A spin-8 Bose gas with collision energies 7, 9, 0, 3, 0, 3, 0, 3, 2: bounds for all particle numbers

N bosons of spin f = 8 share one spatial mode, so each has 17 states. With n_F the number of pairs of total spin F = 0, 2, 4, 6, 8, 10, 12, 14, 16,
H = 7 n₀ + 9 n₂ + 3 n₆ + 3 n₁₀ + 3 n₁₄ + 2 n₁₆.
Bound the ground-state energy E_N for every N, and the energy per pair e = lim 2E_N/N².

Bounds are rounded outwards (lower ones down, upper ones up), and the certificate's constant and x_F terms down. Gaps and percentages come from the printed numbers, and pair fractions are rounded to sum to 1.

The energy per pair is linear in the fractions x_F of pairs with each F, and any condensate bounds it from above. In one Zeeman state the x_F are squared Clebsch–Gordan coefficients, and the energies are about 2 for |8⟩, 2.484 for |7⟩, 1.554 for |6⟩, 2.108 for |5⟩, 1.577 for |4⟩, 1.966 for |3⟩, 1.625 for |2⟩, 2.533 for |1⟩ and 2.585 for |0⟩. The lowest has x = (0, 0, 0, 0, 0, 0, 91/261, 70/279, 360/899). Among all superpositions of two Zeeman states, the following have the two lowest interior minima. The state √p |6⟩ + √(1 − p) |−3⟩ has at most (4190/2697) p² + 1.9657 (1 − p)² + 0.8663 p(1 − p), which is at most 1.081 at p = 0.578. The state √p |6⟩ + √(1 − p) |2⟩ has at most (4190/2697) p² + 1.6247 (1 − p)² + 2.4212 p(1 − p), which is at most 1.399 at p = 0.547. Varying all 17 amplitudes gives e ≤ 1.081, with x ≈ (0, 0, 0.1224, 0.0371, 0.1395, 0.0221, 0.3154, 0.1756, 0.1879).

For k = 1, …, 16, the rank-k multipole's square, N + 2 Σ R_k(F) n_F with the 6j symbol R_k(F) = 17{8 8 F; 8 8 k}, isn't negative. So G_k = Σ R_k(F) x_F ≥ −1/(N − 1), which tends to 0. Minimizing over the x_F under such conditions bounds e from below. Start from e ≥ 0 at x₄ = 1, and each time impose the violated one that gains most. Only the closest runners-up are named, and bounds come from the unrounded minima.
1. G₈ = (56810 x₀ − 7475 x₂ − 15755 x₄ + 20065 x₆ − 12219 x₈ + 3133 x₁₀ − 455 x₁₂ + 16393 x₁₄ + 676 x₁₆)/56810 is −0.277 there. Imposing G₈ ≥ 0 gives e ≥ 0.055, at x₀ = 7/881 and x₁₂ = 874/881. In its place, G₁ (which was −0.86) would give no gain, G₃ (which was −0.29) would give no gain and G₄ (which was −0.024) would give no gain.
2. G₇ = (−511290 x₀ − 27807 x₂ + 214705 x₄ − 106035 x₆ − 79875 x₈ + 162565 x₁₀ − 159159 x₁₂ + 200265 x₁₄ + 16900 x₁₆)/511290 is −0.317 there. Imposing G₇ ≥ 0 gives e ≥ 0.662, at x₄ ≈ 0.213, x₁₂ ≈ 0.566 and x₁₄ ≈ 0.221. In its place, G₂ (which was −0.48) would give 0.655, G₆ (which was −0.20) would give 0.415 and G₃ (which was −0.15) would give 0.368.
3. G₃ = (−1596 x₀ − 1211 x₂ − 469 x₄ + 301 x₆ + 714 x₈ + 505 x₁₀ − 231 x₁₂ − 735 x₁₄ + 784 x₁₆)/1596 is −0.246 there. Imposing G₃ ≥ 0 gives e ≥ 1.008, at x₄ ≈ 0.012, x₈ ≈ 0.427, x₁₂ ≈ 0.225 and x₁₄ ≈ 0.336. In its place, G₂ (which was −0.19) would give 0.804.
4. G₁₁ = (−78660 x₀ + 38985 x₂ − 29325 x₄ + 25845 x₆ − 25074 x₈ + 19861 x₁₀ + 17561 x₁₂ + 1721 x₁₄ + 16 x₁₆)/78660 is −0.0830 there. Imposing G₁₁ ≥ 0 gives e ≥ 1.042, at x₄ ≈ 0.10123, x₈ ≈ 0.13476, x₁₂ ≈ 0.34185, x₁₄ ≈ 0.19799 and x₁₆ ≈ 0.22417. In its place, G₂ (which was −0.22) would give 1.039.
5. G₂ = (2280 x₀ + 1999 x₂ + 1390 x₄ + 565 x₆ − 300 x₈ − 965 x₁₀ − 1126 x₁₂ − 415 x₁₄ + 1600 x₁₆)/2280 is −0.00357 there. Imposing G₂ ≥ 0 gives e ≥ 1.042, at x₄ ≈ 0.105, x₆ ≈ 0.005, x₈ ≈ 0.134, x₁₂ ≈ 0.340, x₁₄ ≈ 0.195 and x₁₆ ≈ 0.221.
All 16 now hold. As Σ x_F = 1,
7 x₀ + 9 x₂ + 3 x₆ + 3 x₁₀ + 3 x₁₄ + 2 x₁₆ ≥ 1.0426 + 5.996 G₈ + 2.347 G₇ + 1.452 G₃ + 0.05738 G₁₁ + 0.1355 G₂ + 3.6822 x₀ + 9.8284 x₂ + 0.4639 x₁₀,
so for every N, 1.0426 N(N − 1) − 9.98788 N ≤ 2E_N ≤ 1.081 N(N − 1). This certificate is rounded.

Unrounded, the best condensate has, for k ≤ 8, G₁ ≈ 0.067, G₂ ≈ 0.00016, G₃ ≈ 0.0062, G₄ ≈ 0.064, G₅ ≈ 0.14, G₆ ≈ 0.00025, G₇ ≈ 0.0057, G₈ ≈ 0.00079. With its energy rounded up to 1.081, the excess of 0.0384 over 1.0426 comes from the certificate's terms (multiplier times value in the unrounded state), led by 2.347·0.00575 for G₇ (35%), 0.4639·0.0221 for x₁₀ (27%), 1.452·0.00616 for G₃ (23%) and 5.996·0.000794 for G₈ (12%). The other 3% is rounding and smaller terms.

Any q of the bosons have at least the q-particle ground energy, so that energy per pair also bounds e. It can be taken for the plain H, or after subtracting the best multiples of the G_k.
q | levels | e ≥, plain | e ≥, with G_k | gap | time
2 | 9 | 0.000 | 1.042 | 4.2% | 2 ms
3 | 41 | 0.000 | 1.042 | 4.2% | 0.3 s
4 | 177 | 0.465 | 1.042 | 4.2% | 3 s
Gaps are shares of 307/153 − 1.081, the gain over the mean pair energy. So 1.042 ≤ e ≤ 1.081. With the energy capped at that upper bound, the linear program proves that the optimal condensate has x₀ ≤ 0.007 and a spin per boson, √(72 G₁), of 1.00 to 3.95.

At finite N, the bounds on E_N are:
N | ≥ (same certificate) | ≥ (linear program at this N) | ≤ (diagonalization) | ≤ (condensate)
4 | −13.8 | 0.0 | 2.8 | 6.5
5 | −14.6 | 0.0 | 6.5 | 10.9
6 | −14.4 | 0.0 | 10.6 | 16.3
8 | −10.8 | 3.6 | 23.2 | 30.3